Testing a local energy checked on a grid for a quadratic-plus-sextic potential on the line

(a) A particle on the line has H = −d²/dx² + V with V = x⁶ + x²/4 (ħ²/2m = 1). E₀ is its lowest energy. The ground state has no node, so work among even states. By symmetry all formulas are written for x > 0. Let C be the least value of Hξ/ξ at x = 1/2, 1, 3/2 and 2, where ξ > 0 has −ξ′/ξ = 2x³/3 + x. Prove or refute the claim E₀ ≥ C.
(b) As in (a), with V = x⁶ + 2x² and −ξ′/ξ = x³/2 + 3x/2.
(c) As in (a), with V = x⁶ + 4x² and −ξ′/ξ = x³/2 + 2x.

Bounds are rounded outwards (lower ones down, upper ones up), and in the proof C is rounded towards E₀. Gaps and percentages come from the rounded numbers as printed.

(a) The local energy is x⁶ + x²/4 + (2x² + 1) − (4x⁶/9 + 4x⁴/3 + x²) = 5x⁶/9 − 4x⁴/3 + 5x²/4 + 1, with the values
  x = 1/2: 5/576 − 1/12 + 5/16 + 1 = 713/576
  x = 1: 5/9 − 4/3 + 5/4 + 1 = 53/36
  x = 3/2: 405/64 − 27/4 + 45/16 + 1 = 217/64
  x = 2: 320/9 − 64/3 + 5 + 1 = 182/9
so C = 713/576 > 1.2378. But as x → 0 it tends to 1, which is lower, so Barta's inequality with ξ does not give C.

Take ψ = (1 + x²)φ with φ = e^(−3x²/2), so that ψ′/φ = −3x³ − x. Averaging over the normalized φ², ⟨xⁿ⁺²⟩/⟨xⁿ⟩ = (n + 1)/6, so ⟨x²⟩ = 1/6, ⟨x⁴⟩ = 1/12, ⟨x⁶⟩ = 5/72, ⟨x⁸⟩ = 35/432 and ⟨x¹⁰⟩ = 35/288. Then
  norm = ⟨x⁴ + 2x² + 1⟩ = 1/12 + 1/3 + 1 = 17/12
  kinetic = ⟨9x⁶ + 6x⁴ + x²⟩ = 5/8 + 1/2 + 1/6 = 31/24
  potential = ⟨x¹⁰ + 2x⁸ + 5x⁶/4 + x⁴/2 + x²/4⟩ = 35/288 + 35/216 + 25/288 + 1/24 + 1/24 = 49/108
and E₀ ≤ (31/24 + 49/108)/(17/12) = 377/306 < 1.2321. That is less than C, so the claim is false.

A valid lower bound. For real W(x), integrating ‖ψ′ + Wψ‖² by parts gives H = A†A + U, with A = d/dx + W and U = V + W′ − W² (W(0) = 0 leaves no boundary term). As A†A ≥ 0, E₀ ≥ inf U, and a number lies under U if the difference can be written with no negative term. With W = kx³ + bx² + ax, U = (1 − k²)x⁶ − 2bkx⁵ − (2ak + b²)x⁴ − 2abx³ + (−a² + 3k + 1/4)x² + 2bx + a, and inf U is largest near a = 1.27, b = −0.292 and k = 0.784. For W = 23x³/30 − 17x²/60 + 19x/15,
  W′ = 23x²/10 − 17x/30 + 19/15 and W² = 529x⁶/900 − 391x⁵/900 + 809x⁴/400 − 323x³/450 + 361x²/225
  U = 371x⁶/900 + 391x⁵/900 − 809x⁴/400 + 323x³/450 + 851x²/900 − 17x/30 + 19/15
  U − 59/50 = (x − 1)²[(x − 1/3)²(371x²/900 + 57x/50 + 39/50) + 527x³/1350 + 13x²/2025] + x⁵/300 + x⁴/240 ≥ 0
so E₀ ≥ 59/50 = 1.18.

So 1.1800 ≤ E₀ ≤ 1.2321, a gap of 4.3% of the zero-point energy. Numerically (uncertified) E₀ ≈ 1.22065. On the same scale the lower bound misses it by 3.3%, and the upper by 0.94%. C ≈ 1.23785 lies above the numerical E₀ by 1.4% of that scale.

(b) The local energy is x⁶ + 2x² + (3x²/2 + 3/2) − (x⁶/4 + 3x⁴/2 + 9x²/4) = 3x⁶/4 − 3x⁴/2 + 5x²/4 + 3/2, with the values
  x = 1/2: 3/256 − 3/32 + 5/16 + 3/2 = 443/256
  x = 1: 3/4 − 3/2 + 5/4 + 3/2 = 2
  x = 3/2: 2187/256 − 243/32 + 45/16 + 3/2 = 1347/256
  x = 2: 48 − 24 + 5 + 3/2 = 61/2
so C = 443/256 > 1.7304. But as x → 0 it tends to 3/2, which is lower, so Barta's inequality with ξ does not give C.

The state ψ = e^(−ax²/2) has ⟨xⁿ⁺²⟩/⟨xⁿ⟩ = (n + 1)/(2a), and kinetic energy a/2. So ⟨H⟩ = a/2 + 15/(8a³) + 1/a, which has a minimum near a = 2.12, and a = 13/6 gives E₀ ≤ 13/12 + 405/2197 + 6/13 = 45589/26364 < 1.7293. That is less than C, so the claim is false.

A valid lower bound. With W = bx³ + ax, U = (1 − b²)x⁶ − 2abx⁴ + (−a² + 3b + 2)x² + a, and inf U is largest near a = 1.64 and b = 0.396. For W = 13x³/30 + 49x/30,
  W′ = 13x²/10 + 49/30 and W² = 169x⁶/900 + 637x⁴/450 + 2401x²/900
  U = 731x⁶/900 − 637x⁴/450 + 569x²/900 + 49/30
  U − 49/30 = 731x⁶/900 − 637x⁴/450 + 569x²/900 = (731/900)x²(x² − 637/731)² + 113x²/7310 ≥ 0
so E₀ ≥ 49/30 > 1.6333.

So 1.6333 ≤ E₀ ≤ 1.7293, a gap of 5.7% of the zero-point energy. Numerically (uncertified) E₀ ≈ 1.69721. On the same scale the lower bound misses it by 3.8%, and the upper by 1.9%. C ≈ 1.73047 lies above the numerical E₀ by 2.0% of that scale.

(c) The local energy is x⁶ + 4x² + (3x²/2 + 2) − (x⁶/4 + 2x⁴ + 4x²) = 3x⁶/4 − 2x⁴ + 3x²/2 + 2, with the values
  x = 1/2: 3/256 − 1/8 + 3/8 + 2 = 579/256
  x = 1: 3/4 − 2 + 3/2 + 2 = 9/4
  x = 3/2: 2187/256 − 81/8 + 27/8 + 2 = 971/256
  x = 2: 48 − 32 + 6 + 2 = 24
so C = 9/4 = 2.25. But as x → 0 it tends to 2, which is lower, so Barta's inequality with ξ does not give C.

The state ψ = e^(−ax²/2) has ⟨xⁿ⁺²⟩/⟨xⁿ⟩ = (n + 1)/(2a), and kinetic energy a/2. So ⟨H⟩ = a/2 + 15/(8a³) + 2/a, which has a minimum near a = 2.43, and a = 5/2 gives E₀ ≤ 5/4 + 3/25 + 4/5 = 217/100 = 2.17. That is less than C, so the claim is false.

A valid lower bound. With W = bx³ + ax, U = (1 − b²)x⁶ − 2abx⁴ + (−a² + 3b + 4)x² + a, and inf U is largest near a = 2.11 and b = 0.284. For W = 29x³/100 + 211x/100,
  W′ = 87x²/100 + 211/100 and W² = 841x⁶/10000 + 6119x⁴/5000 + 44521x²/10000
  U = 9159x⁶/10000 − 6119x⁴/5000 + 4179x²/10000 + 211/100
  U − 211/100 = (9159/10000)x²(x² − 6119/9159)² + 8333x²/915900 ≥ 0
so E₀ ≥ 211/100 = 2.11.

So 2.110 ≤ E₀ ≤ 2.170, a gap of 2.8% of the zero-point energy. Numerically (uncertified) E₀ ≈ 2.1548. On the same scale the lower bound misses it by 2.1%, and the upper by 0.71%. C = 2.25 lies above the numerical E₀ by 4.4% of that scale.